Barta's bound for the XXZ model on an elongated hexagonal bipyramid

For 14 spins 1/2, H = Σ (−SᵢˣSⱼˣ − SᵢʸSⱼʸ + 0.5 SᵢᶻSⱼᶻ) over 30 bonds: the path 1–2–…–6, the path 7–8–…–12, 1–6, 1–7, 1–13, 2–8, 2–13, 3–9, 3–13, 4–10, 4–13, 5–11, 5–13, 6–12, 6–13, 7–12, 7–14, 8–14, 9–14, 10–14, 11–14, 12–14. Bound the lowest energy E with total Sᶻ = 0, and the step from E to the lowest energy with Sᶻ = 1.

Bounds are rounded outwards (lower ones down, upper ones up) unless marked “about”, and the stars' minima are rounded down. Errors and the step's range come from the printed bounds.

Every exchange element is −1/2, though the graph has odd loops, so E ≥ min Hψ/ψ for any ψ > 0 on the 3432 configurations with 7 spins down. If a counts antiparallel bonds, ψ = 1 has Hψ/ψ = 3.75 − 0.75a. As a is at most 24 and averages 30×2×7×7/(14×13) = 210/13, −14.25 ≤ E ≤ −8.365.

Take ψ = tᵃ with t = 1.17. Exchanging an antiparallel bond's spins adds −½t^(the change in a) to the diagonal energy. The worst configuration at each a:
a | configurations | down spins of the worst | Hψ/ψ
24 | 4 | {2,4,6,7,9,11,13} | −2.25 − ½(9t⁻² + 12t⁻⁴ + 3t⁻⁶) ≥ −9.324
22 | 42 | {3,6,7,8,10,11,13} | −1.75 − ½(22t⁻²) ≥ −9.786
20 | 276 | {1,2,4,5,7,9,11} | −1.25 − ½(2t² + 6 + 9t⁻² + 3t⁻⁴) ≥ −9.707
18 | 960 | {2,4…8,10} | −0.75 − ½(4t² + 9 + 5t⁻²) ≥ −9.815
16 | 1164 | {4…9,13} | −0.25 − ½(t⁶ + 5t² + 8 + 2t⁻²) ≥ −9.686
14 | 696 | {3…8,13} | 0.25 − ½(2t⁶ + 6t² + 4 + 2t⁻²) ≥ −9.153
12 | 180 | {2,3,4,5,7,8,13} | 0.75 − ½(t⁶ + 4t⁴ + 6t² + t⁻²) ≥ −8.753
10 | 108 | {1,2,3,4,7,8,13} | 1.25 − ½(8t⁴ + 2t²) ≥ −7.615
6 | 2 | {1…6,13} | 2.25 − ½(6t⁶) ≥ −5.446
So E ≥ −9.815. Raising t worsens the row a = 18, and lowering it a = 22. Numerically, those values of a hold 39% and 7.1% of the true state's weight.

For comparison, a star of d bonds with Sᶻ = m has its lowest level at −Δ/4 − ½√((d+1)²/4 + (Δ² − 1)m²) if |m| ≤ (d − 1)/2, where Δ = 0.5 is the zz coupling. Its polarized states, at Δd/4, lie higher. H is half the sum of the stars of 4 and 6 bonds around every site, with the minima −0.125 − ½√(2.5² − 0.75×0.5²) and −0.125 − ½√(3.5² − 0.75×0.5²), so E ≥ ½(−12×1.357 − 2×1.862) = −10.004.

The eigenvector certifies −9.20471 ≤ E ≤ −9.20470. Barta's and Rayleigh's bounds, each optimized, with parameters counted after symmetry and errors relative to that upper end:
  tᵃ (1 parameter): −9.812 (6.6%) and −9.152 (0.57%)
  a factor per bond (3 parameters): −9.793 (6.4%) and −9.155 (0.54%)
  + pairs at distance 2 (7 parameters, 0.1 s): −9.507 (3.3%) and −9.1974 (0.079%)
  + all pairs (8 parameters): −9.416 (2.3%) and −9.1993 (0.059%)
Rayleigh's best t is about 1.209, and at its unrounded value Barta's bound is about −10.1.

With 6 spins down, such functions give [−9.156, −8.9199]. So by them alone the step lies between −9.156 + 9.1993 = 0.0433 and −8.9199 + 9.416 = 0.4961. That sector's eigenvector certifies [−8.92525, −8.92524], and the two eigenvectors narrow the difference to [0.27945, 0.27947].